The order of the low levels of LiHeH₂⁵⁺ (line, R = 1.25 bohr)

Two electrons move in the continuum around fixed nuclei: Li, He, H(1) and H(2) lie on a line in that order, with spacing R, where R = 1.25. In atomic units Ĥ = h₁ + h₂ + 1/r₁₂, with h = −∇²/2 − 3/r_Li − 2/r_He − 1/r_H(1) − 1/r_H(2). Energies omit the nuclear repulsion, 1/1.25 + 2/1.25 + 6/1.25 + 2/2.5 + 3/2.5 + 3/3.75 = 10. The point group is C∞v, of whose rotations about the z axis only multiples of 45° are used to sort the states. Levels are numbered 1¹Σ⁺, 2¹Σ⁺, … in each sector. How much of their order can be proved?

Bounds are rounded outwards (lower ones down, upper ones up). Gaps come from the printed numbers.

The states of h below −1.16 are counted by the eigenvalues above 1 of its Birman–Schwinger kernel. Expanding that in 2024 Sturmians, with a bound on the rest, shows that eigenvalue number 30 is at most 0.98, so there are only 29: 11×σ + 5×π + 3×δ + φ. Gaussian orbitals |i⟩ approximate those, and 2×π + 4×σ more allow for correlation. Bounds on their residuals prove h ≥ Σ eᵢ|i⟩⟨i| − 1.16(1 − P), where P projects on all 37. These are the main ones used below, with their radius about the centre of charge, their mean inverse distance from each kind of centre (which shows where they sit) and their e:

orbital | √⟨r²⟩ | ⟨1/r_Li⟩ | ⟨1/r_He⟩ | ⟨1/r_H(1)⟩ | ⟨1/r_H(2)⟩ | e
1σ | 1.26 | 2.79 | 0.98 | 0.44 | 0.28 | −6.889
2σ | 0.897 | 1.08 | 2.04 | 0.81 | 0.40 | −5.179
3σ | 1.71 | 0.52 | 0.82 | 1.36 | 0.83 | −3.417
1π | 1.52 | 0.82 | 0.82 | 0.51 | 0.32 | −3.193
4σ | 2.2 | 0.80 | 0.59 | 0.40 | 0.29 | −2.629
5σ | 2.3 | 0.63 | 0.69 | 0.64 | 0.72 | −2.390

Without repulsion a configuration has its bare energy, the sum of its e. A state with an electron outside P is only known to lie above −6.889 − 1.16 = −8.049, a ceiling on every bound from these orbitals. Bazley's projection restores part of the repulsion: by Cauchy–Schwarz, 1/r₁₂ is at least the operator that is (Q r₁₂ Q)⁻¹ on a set Q of configurations and 0 elsewhere, so that replacement lowers every level. Here Q holds all 1369 products, and the true Ĥ in the same space gives upper bounds (52 s). Each gap is relative to the level's distance below the one-electron ion at −6.887.

level | leading configuration (uncertified) | its bare energy | lower | upper | gap
1¹Σ⁺ | (1σ)² 90% | −6.889 − 6.889 = −13.778 | −12.360 | −12.256 | 1.9%
1³Σ⁺ | 1σ 2σ 99% | −6.889 − 5.179 = −12.068 | −11.342 | −11.327 | 0.34%
2¹Σ⁺ | 1σ 2σ 86% | −6.889 − 5.179 = −12.068 | −11.028 | −10.925 | 2.6%
2³Σ⁺ | 1σ 3σ 97% | −6.889 − 3.417 = −10.306 | −9.849 | −9.836 | 0.44%
3¹Σ⁺ | 1σ 3σ 91% | −6.889 − 3.417 = −10.306 | −9.798 | −9.764 | 1.2%
1³Π | 1σ 1π 95% | −6.889 − 3.193 = −10.082 | −9.397 | −9.380 | 0.68%
1¹Π | 1σ 1π 91% | −6.889 − 3.193 = −10.082 | −9.338 | −9.306 | 1.3%
4¹Σ⁺ | (2σ)² 91% | −5.179 − 5.179 = −10.358 | −9.274 | −9.185 | 3.9%
3³Σ⁺ | 1σ 4σ 94% | −6.889 − 2.629 = −9.518 | −8.940 | −8.926 | 0.69%
5¹Σ⁺ | 1σ 4σ 82% | −6.889 − 2.629 = −9.518 | −8.889 | −8.855 | 1.7%
4³Σ⁺ | 1σ 5σ 81% | −6.889 − 2.390 = −9.279 | −8.799 | −8.781 | 0.95%

The same calculation puts every other level at −8.757 or above, so exactly 5·1 + 1·2 + 4·3 + 1·6 = 25 states lie lower, counting each level's spin and spatial degeneracy. The proved order is 1¹Σ⁺ < 1³Σ⁺ < 2¹Σ⁺ < 2³Σ⁺ < 3¹Σ⁺ < 1³Π < 1¹Π < 4¹Σ⁺ < 3³Σ⁺ < 5¹Σ⁺ < 4³Σ⁺. Repulsion puts 1¹Π below 4¹Σ⁺, although 1σ 1π starts 0.276 above (2σ)².

Separate Temple–Lehmann bounds with correlated Gaussians narrow 1¹Σ⁺ to [−12.2640096, −12.2639433], 1³Σ⁺ to [−11.3283216, −11.3282475], 2¹Σ⁺ to [−10.93536, −10.93484] and 1³Π to [−9.383655, −9.382785].

Where one configuration makes up at least half of both a triplet and a singlet of the same symmetry, the best of these enclosures test Hund's rule. The means are those of the pure configuration in each spin:

configuration | levels | ⟨r₁₂⟩ | ⟨1/r₁₂⟩ | singlet − triplet | lower level
1σ 2σ | 1³Σ⁺, 2¹Σ⁺ | 1.50, 1.23 | 0.758, 1.16 | [0.3928875, 0.3934816] | triplet
1σ 3σ | 2³Σ⁺, 3¹Σ⁺ | 2.50, 2.47 | 0.483, 0.554 | [0.038, 0.085] | triplet
1σ 1π | 1³Π, 1¹Π | 1.58, 1.47 | 0.746, 0.880 | [0.044785, 0.077655] | triplet
1σ 4σ | 3³Σ⁺, 5¹Σ⁺ | 1.87, 1.84 | 0.627, 0.744 | [0.037, 0.085] | triplet